Delsarte–Yudin and Cohn–Woo three-point bounds for 54 particles on the sphere S⁴ with the Riesz repulsion 1/r⁴

N = 54 classical particles lie on the unit sphere in ℝ⁵, and r is the chord between two. The energy E sums 1/r⁴ over all 1431 pairs, and E₀ is its minimum.

Bounds are rounded outwards (lower ones down, upper ones up). The percentages that pairs and triples leave or close come from the printed bounds, and shares of the slack are rounded so that they add up.

With t = x·y = 1 − r²/2, a pair has f(t) = 1/(2 − 2t)². The zonal polynomials of S⁴ are P₁ = t, P₂ = (5t² − 1)/4, P₃ = (7t³ − 3t)/4, P₄ = (21t⁴ − 14t² + 1)/8, P₅ = (33t⁵ − 30t³ + 5t)/8, P₆ = (429t⁶ − 495t⁴ + 135t² − 5)/64, P₇ = (715t⁷ − 1001t⁵ + 385t³ − 35t)/64, … By the addition theorem, each structure factor S_k = 1 + (1/27) Σ_pairs P_k(t) is a sum of squares. For h = Σ c_k P_k,
E = 1458 c₀ − 27 h(1) + Σ_pairs (f − h) + 27 Σ_(k≥1) c_k S_k,
so E₀ ≥ 1458 c₀ − 27 h(1) if h ≤ f and c₁, c₂, … ≥ 0.

Where should h touch f? The uniform moments are ⟨t^j⟩ = 0, 1/5, 0, 3/35, 0, 1/21, 0, … If S₁ to S_m vanished, a particle's 53 partners would have Σ t^j = 54⟨t^j⟩ − 1 = −1, 49/5, −1, 127/35, −1, 11/7, −1, … up to j = m. Rule m, the Gauss or Radau quadrature for these sums, puts w partners at each root t of a polynomial. As f's derivatives are nonnegative, its Hermite interpolant there is an h ≤ f. Each has c_k ≥ 0, and proves E₀ ≥ 27 Σ w f. The last column is the rule's own 1 + Σ w P_(m+1)(t), which no real configuration can make negative. All entries are calculated from the unrounded t and w.
m | polynomial | t (w) | f(t) | lower bound | S_(m+1)
1 | 53t + 1 | −0.019 (53) | 0.2408 | 344 | −12
2 | (t + 1)(65t − 11) | −1 (8.53), 0.169 (44.47) | 0.06250, 0.3622 | 449 | −13
3 | 60t² + 5t − 11 | −0.472 (25.1), 0.389 (27.9) | 0.1154, 0.6686 | 581.9 | −4.6
4 | (t + 1)(77t² − 12t − 11) | −1 (2.35), −0.308 (28.68), 0.464 (21.96) | 0.06250, 0.1461, 0.8696 | 632.8 | −4.0
5 | 119t³ + 35t² − 41t − 5 | −0.700 (9.83), −0.115 (26.12), 0.521 (17.05) | 0.08647, 0.2011, 1.091 | 667.0 | −0.46
6 | (t + 1)(63t³ + 14t² − 21t − 2) | −1 (0.36), −0.656 (10.75), −0.092 (25.29), 0.526 (16.61) | 0.06250, 0.09112, 0.2097, 1.113 | 669.36 | 2.9
At m = 7, 21t⁴ + 105t³ + 21t² − 35t − 4 has a root outside (−1, 1). Rule 6 has S₈ = 3.6, S₉ = −1.5, S₁₀ = 0.21, S₁₁ = 1.3, S₁₂ = 1.4. Imposing S_k ≥ 0 up to k = 22 gives 670.43.

For an explicit h of degree 6, round the nodes to −1, −0.7, −0.7, −0.1, −0.1, 0.5, 0.5 (doubled where h is tangent). Calculated unrounded and shown to 5 decimals, f's divided differences are
order 0: 0.0625, 0.08651, 0.08651, 0.20661, 0.20661, 1, 1
order 1: 0.08002, 0.10177, 0.20018, 0.37566, 1.32231, 4
order 2: 0.07251, 0.16401, 0.29247, 1.57776, 4.46281
order 3: 0.10167, 0.21409, 1.07108, 4.80841
order 4: 0.12492, 0.71415, 3.11445
order 5: 0.39282, 2.00024
order 6: 1.07161
h = 0.0625 + 0.08002(t + 1) + 0.07251(t + 1)(t + 0.7) + 0.10167(t + 1)(t + 0.7)² + 0.12492(t + 1)(t + 0.7)²(t + 0.1) + 0.39282(t + 1)(t + 0.7)²(t + 0.1)² + 1.07161(t + 1)(t + 0.7)²(t + 0.1)²(t − 0.5)
= 0.24851 + 0.46879t + 0.58032t² + 1.02954t³ + 2.3036t⁴ + 2.64321t⁵ + 1.07161t⁶
= 0.61306 + 1.53936 P₁ + 2.08252 P₂ + 1.96141 P₃ + 1.3486 P₄ + 0.64078 P₅ + 0.15987 P₆.
Here f − h = (t + 1)(t + 0.7)²(t + 0.1)²(t − 0.5)² f⁽⁷⁾(ξ)/5040 ≥ 0, h(1) = 8.3456 and E₀ ≥ 668.5.

Could real particles follow rule 6? Call its shells A, B, C, D. The polynomials ℓ_a = Σ ℓ_ak P_k that are 1 on shell a and 0 on the others are −0.0267 − 0.2 P₁ − 0.3733 P₂ − 1.2 P₃, 0.2826 − 0.2352 P₁ + 1.9738 P₂ + 2.4916 P₃, 0.3765 − 0.6741 P₁ − 2.8546 P₂ − 1.8039 P₃, 0.3676 + 1.1094 P₁ + 1.2541 P₂ + 0.5124 P₃. Sums of their products would be uniform averages, so a pair in shell c, at t, would carry 54 Σ ℓ_ak ℓ_bk P_k(t)/n_k − ℓ_a(1)δ_bc − ℓ_b(1)δ_ac triangles with the other sides a and b, where n_k = 1, 5, 14, 30 counts harmonics. The table uses the unrounded t and ℓ, and takes each triangle on one of its sides.
ab on c | Gram determinant | count
AA on A | −4 | 1.152
AB on A | −2.744 | −2.888
AC on A | −1.192 | 3.172
AD on A | −0.225 | −2.076
BB on A | −1.723 | 7.566
BC on A | −0.56 | −9.61
BD on A | −0.017 | 15.678
CC on A | −0.034 | 28.318
CD on A | −0.188 | 3.406
DD on A | −1.107 | −0.399
BB on B | −0.858 | −0.799
BC on B | 0.051 | 3.327
BD on B | 0.315 | 6.965
CC on B | 0.541 | 13.485
CD on B | 0.347 | 8.796
DD on B | −0.348 | 0.323
CC on C | 0.973 | 9.985
CD on C | 0.715 | 8.167
DD on C | 0.387 | 4.656
DD on D | 0.461 | 8.32
The count is negative for AB on A, AD on A, BC on A, DD on A and BB on B. The count is positive, although a negative determinant forbids the triangle, for AA on A, AC on A, BB on A, BD on A, CC on A, CD on A and DD on B.

For three distinct particles x, y, z let u = x·y, v = x·z, p = y·z − uv and q = (1 − u²)(1 − v²). The zonal polynomials of the azimuths about x become Q₀ = 1, Q₁ = p, Q₂ = (4p² − q)/3, Q₃ = 2p³ − pq, Q₄ = (16p⁴ − 12p²q + q²)/5, Q₅ = (16p⁵ − 16p³q + 3pq²)/3, … Averaged over triples, M_k[i, j] = 52⟨u^i v^j Q_k⟩ + ⟨u^(i+j) (1 − u²)^k⟩ is positive semidefinite, by the same addition theorem, and the Gram determinant requires q ≥ p². A semidefinite program adds this up to total degree D, and interval arithmetic verifies its bound.
D | moments | nearest shells t (w) with w > 0.06, uncertified | lower bound | seconds
12 | 101 | …, −0.46 (4.3), −0.28 (5.9), −0.04 (19.5), 0.53 (15.7), 0.58 (0.5) | 670.86 | 2.4
14 | 146 | …, −0.3 (9.4), −0.05 (15.7), 0.09 (3.2), 0.53 (15.3), 0.58 (0.7) | 671.81 | 4.6
16 | 203 | …, −0.4 (6), −0.14 (13.6), 0.05 (9.6), 0.29 (0.4), 0.53 (15.5) | 672.57 | 13

The best of 1000 numerical descents has, numerically, 13 kinds of site, with t from −0.926 to 0.638. Its verified energy gives 672.57 ≤ E₀ ≤ 678.47. Pairs alone leave 1.2% of the upper bound. Triples close 5.3% of that at D = 12, 17.2% at D = 14 and 26.6% at D = 16, leaving 0.87%.

At D = 14 the gain over pairs (uncertified) falls to 36% without M₁, 62% without M₂, 46% without M₃ and 86% without M₅. It stays above 95% without any one of q ≥ p², M₀ and M₄. These tests don't cover the other constraints. At D = 16, S₁ to S₁₀ are 0, 0, 0, 0.00087, 0.0036, 0.16, 3.2, 2.0, 0.21, 0.28 in the relaxed optimum (where 0 means under 10⁻⁴) and 6.7×10⁻⁷, 0.0023, 0.0050, 0.014, 0.018, 0.39, 3.0, 1.7, 0.28, 0.64 in the trial. On the trial, the certificate's slack comes from penalized triangles (43%), M₅ (17%), M₂ (13%), M₄ (12%), M₃ (9%) and smaller terms (6%). No pair's slack can exceed the gap, so interval bounds on it show that a ground state has every r ≥ 0.46.